A moment hierarchy for spins 1/2 on a polyhedron of 16 pentagons and 4 hexagons

All 34 sites have spin s = 1/2. H = Σ J Sᵢ·Sⱼ over 52 bonds:
J = 1 on the path 1–2–…–34, 1–8, 1–11, 2–13, 3–16, 4–8, 5–17, 6–29, 7–27, 9–26, 10–24, 12–22, 14–21, 15–19, 18–30, 20–31, 20–34, 23–34, 25–33, 28–32
It has 1.7×10¹⁰ states and 16 site symmetries. Enclose its ground-state energy E₀.

Bounds are rounded outwards (lower ones down, upper ones up). Gaps and percentages come from the printed bounds.

Luttinger–Tisza. As a matrix, J + diag(μ) ⪰ 0 for μ = 2.16 on {1,4,7,9,19,21,31,34}, 2.54 on {2,3,5,6,10,11,14,15,18,22,23,26,27,30,32,33}, 2.72 on {8,20} and 2.31 on {12,13,16,17,24,25,28,29}. Then H + ½Σ μSᵢ² is a sum of squares, and E₀ ≥ −½Σ μ s(s+1) = −½(8×2.16×0.75 + 16×2.54×0.75 + 2×2.72×0.75 + 8×2.31×0.75) ≥ −30.690. With s² instead, unentangled states have ⟨H⟩ ≥ −10.230.

Or split H into solvable pieces and their symmetry images, and add up the minima. S(A) sums the spins on the sites A:
  0.5 S₈·S(1,4,7,9) ≥ −0.5×(1/2)×(2 + 1) = −0.75; likewise S₂₀·S(19,21,31,34)
  0.5 S₁·S(2,8,11) ≥ −0.5×(1/2)×(3/2 + 1) = −0.625 [8 images]
  0.5 S₂·S(1,3,13) ≥ −0.5×(1/2)×(3/2 + 1) = −0.625 [16 images]
  0.5 S₁₂·S(11,13,22) ≥ −0.5×(1/2)×(3/2 + 1) = −0.625 [8 images]
Pairs in several pieces get their full J: 2×0.5 = 1 on 1–2, 1–8, 2–3, 2–13, 12–13 (and pairs equivalent by symmetry). So E₀ ≥ −2×0.75 − 8×0.625 − 16×0.625 − 8×0.625 = −21.5. Luttinger–Tisza's optimum would make 0.5 S₂·S(1,3,13) ≈ −0.95, below its minimum.

Singlets on 1–8, 2–13, 3–16, 4–5, 6–29, 7–27, 9–26, 10–24, 11–12, 14–21, 15–19, 17–18, 20–34, 22–23, 25–33, 28–32, 30–31 give E₀ ≤ −17×0.75 = −12.75.

Matrix-product states of spin 0 keeping 10, 30, 100 and 300 multiplets (52 s) certify E₀ ≤ −15.977, −16.364, −16.510 and −16.557. From below, minimize ⟨H⟩ over moments that obey ⟨O†O⟩ ≥ 0 for O in a growing span of operators, and two commutator conditions that any ground state meets. Quadratics are Sᵢ·Sⱼ, Sᵢ×Sⱼ and the symmetric traceless tensors SᵢᵃSⱼᵇ. Gaps are relative to the best trial energy, −16.557:
  the identity and the 34 spins, which is Luttinger–Tisza with the best μ (50 moments, <0.1 s): E₀ ≥ −30.617, gap 85%
  + quadratics on the 52 bonds (330 moments, 0.3 s): E₀ ≥ −19.207, gap 16%
  + quadratics on 160 pairs within distance 2 (2180 moments, 9 s): E₀ ≥ −18.576, gap 12%
  + ⟨[H, Sᵢ·Sⱼ×Sₖ]⟩ = 0 on connected sites (2180 moments, 9 s): E₀ ≥ −18.563, gap 12%
  + ⟨[O†, [H, O]]⟩ ≥ 0 on bonds (2180 moments, 11 s): E₀ ≥ −18.163, gap 9.7%
So −0.5343 ≤ E₀/34 ≤ −0.4869. Entanglement gains at least −10.23 + 16.557 = 6.327, and the enclosure's width, 1.606, is 25% of that.

The quadratics gain 12.041 in reaching −18.576. That bound falls to −18.801 (2% of the gain lost) without Sᵢ·Sⱼ, falls to −19.209 (5% of the gain lost) without Sᵢ×Sⱼ and falls to −18.582 (under 1% of the gain lost) without the tensors.

Uncertified mean ⟨Sᵢ·Sⱼ⟩ in the last relaxation (trial state in brackets), for 124 of the 561 pairs:
  distance 1: −0.351 (−0.297) on 16 pairs like 1–2, −0.301 (−0.269) on 8 pairs like 1–8, −0.354 (−0.319) on 8 pairs like 2–3, −0.390 (−0.426) on 16 pairs like 2–13, −0.266 (−0.073) on 4 pairs like 12–13
  distance 2: 0.095 (0.093) on 16 pairs like 1–3, 0.026 (0.002) on 8 pairs like 1–4
  distance 3: 0.021 (0.026) on 16 pairs like 1–5
  distance 4: 0.096 (0.090) on 16 pairs like 1–15
  distance 5: 0.036 (0.052) on 16 pairs like 1–18
The pieces' gap of 30% arises as the trial state's unrounded correlations give 0.5 S₈·S(1,4,7,9) ≈ −0.54 against −0.75, 0.5 S₁·S(2,8,11) ≈ −0.43 against −0.625, 0.5 S₂·S(1,3,13) ≈ −0.52 against −0.625 and 0.5 S₁₂·S(11,13,22) ≈ −0.46 against −0.625.

With ⟨H⟩ at most the trial energy, quadratics and commutators certify that in any ground state ⟨Sᵢ·Sⱼ⟩, averaged over the 4 pairs like 12–13, is in [−0.68, 0.198], which leaves its sign open. Likewise S(S+1) ≤ 30.6, so the total spin is at most 5.